The Hartree–Fock weight in chlorine monofluoride, from energy moments

Chlorine monofluoride, ClF, has a bond of 1.64 Å, with z pointing from Cl to F. Ĥ is the Coulomb Hamiltonian of 10 electrons (16 more are frozen) in 8 orbitals: 2π⁴ 7σ² 3π⁴ of Hartree–Fock (RHF) in cc-pVTZ, and the span of their 3 most occupied MP2 natural virtuals. Its rounded integrals define a finite-basis problem, not the continuum one. Energies are in mEh, with totals counted from E(RHF) = −558.900 Eh. The Fock levels are 2π −720 (87% on F), 7σ −694 (60% on F), 3π −493 (87% on Cl), 8σ 254 (64% on Cl) and 4π 1057. Percentages are uncertified weights of orbitals on atoms and, below, of vectors in excitations i → a of the RHF determinant (only the largest are listed).

ψ is the lowest of 326 ¹A₁ states (in C₂v), with energy E₀. Bound w = |⟨Φ|ψ⟩|², for the RHF determinant Φ, from its Lanczos coefficients a_k (diagonal) and b_k, which encode its energy moments, and a sharp floor under the second level. Bounds are rounded outwards. Widths are taken from the printed bounds; other table entries, intermediate steps and diagnostics use unrounded values.

As exceptions, (V/D)², the share of the variance and the share of the slack come from the printed numbers.

The second ¹A₁ level (55% 3π² → 8σ²), rounded down, is β = 556. A verified Cholesky factorization of Ĥ − β plus a rank-one term proves that only ψ lies below it (this step needs the whole matrix, and is not timed below). So w is Φ's whole weight below 556. These are the heaviest excitations in ψ, each with the norm V and mean energy D of its part of ĤΦ, and the first-order weight (V/D)² (all uncertified):
excitation | coupling V | energy D | (V/D)² | weight in ψ
7σ² → 8σ² | 183 | 1191 | 0.024 | 0.014
2π 7σ → 8σ 4π | 248 | 2387 | 0.011 | 0.0064
7σ 3π → 8σ 4π | 203 | 2058 | 0.0097 | 0.0062
2π² → 4π² | 256 | 3077 | 0.0069 | 0.0055
3π² → 4π² | 118 | 2765 | 0.0018 | 0.0014

Their V² make up 92% of the variance, b₁² = 484.28². With a₁ = 0, Cantelli's inequality gives w ≥ 556²/(556² + 484.28²) ≈ 0.568. Next, a₂ = 2919.18, so the Ritz values are 1459.59 ∓ √(1459.59² + 484.28²) = −78.24 and 2997.42. As E₀ is below the first, averaging (Ĥ − 2997.42)² in Φ gives w ≤ (484.28² + 2997.42²)/3075.66² ≈ 0.975 (Gauss). For the other side, the pivots of the Lanczos matrix minus β start from d₁ = −556, with d₂ = 2919.18 − 556 + 484.28²/556 = 2785.0. Closing the chain with a* = β + b₂²/d₂ = 556 + 1104.39²/2785.0 = 993.9 makes β an eigenvalue, with the levels −120.6, 556 and 3477.7 (Gauss–Radau) and the lowest eigenvector (1, −0.2489, 0.2467). No spectrum with these moments has less weight below β (Chebyshev–Markov–Stieltjes), so w ≥ 1/(1 + 0.2489² + 0.2467²) ≈ 0.890.

Repeating this for 8 steps (2 ms to find a_k and b_k), the lowest levels also enclose E₀ (Lehmann, Ritz). The last column uses the uncertified w = 0.96262:
k | a_k | b_k | d_k | a* | E₀ ≥ | E₀ ≤ | w ≥ | w ≤ | width/(1 − w)
1 | 0 | 484 | −556 | 134 | −421.9 | 0 | 0.568 | 1 | 12
2 | 2919 | 1104 | 2785 | 994 | −120.6 | −78.2 | 0.890 | 0.975 | 2.3
3 | 4661 | 2208 | 3667 | 1886 | −94.6 | −85.3 | 0.945 | 0.969 | 0.64
4 | 4646 | 2356 | 2760 | 2567 | −90.6 | −87.5 | 0.9558 | 0.9651 | 0.25
5 | 5663 | 1833 | 3096 | 1641 | −89.03 | −88.35 | 0.9607 | 0.9634 | 0.072
6 | 4547 | 1941 | 2906 | 1852 | −88.69 | −88.51 | 0.96212 | 0.96289 | 0.021
7 | 4013 | 1282 | 2161 | 1316 | −88.600 | −88.568 | 0.96253 | 0.96270 | 0.0045
8 | 3854 | 2013 | 2538 | 2152 | −88.5852 | −88.5761 | 0.962608 | 0.962662 | 0.0014

At k = 3, 73% of the slack is in the lower bound, whose spectrum puts 0.030 at 556. The true second level has no weight, and the heaviest excited levels have 0.0033 at 1061 (57% 7σ² → 8σ²), 0.0052 at 2195 (61% 2π 7σ → 8σ 4π) and 0.0072 at 3045 (38% 2π² → 4π²), uncertified. Lowering β to 234 or 40 would leave w ≥ 0.895 or 0.660. Knowing E₀ = −88.58 would give Eckart's w ≥ 556/644.58 ≈ 0.862, and Gordon's w ≤ 1/(1 + (88.58/484.28)²) ≈ 0.968, and then [0.952, 0.965] at k = 2, [0.9599, 0.9631] at k = 3 and [0.9617, 0.9628] at k = 4.

Varying Cl–F, with new orbitals each time:
Cl–F | b₁ | a₂ | b₂ | β | w ≥ (Cantelli) | w at k = 2 | w later | heaviest excitation
1.40 Å | 443 | 3033 | 1008 | 750 | 0.741 | [0.941, 0.980] | [0.9718, 0.9749] at k = 4 | 0.71% 7σ 3π → 8σ 4π
1.64 Å | 484 | 2919 | 1104 | 556 | 0.568 | [0.890, 0.975] | [0.9607, 0.9634] at k = 5 | 1.4% 7σ² → 8σ²
1.90 Å | 502 | 2780 | 1216 | 278 | 0.234 | [0.713, 0.971] | [0.9371, 0.9388] at k = 7 | 3.9% 7σ² → 8σ²
2.20 Å | 513 | 2721 | 1321 | 60 | 0.013 | [0.268, 0.968] | [0.8785, 0.8820] at k = 10 | 9.7% 7σ² → 8σ²
2.60 Å | 525 | 2733 | 1424 | −99 | none | [0, 0.967] | [0.7505, 0.7555] at k = 13 | 22% 7σ² → 8σ²

So w falls at each step from 1.40 Å to 2.60 Å.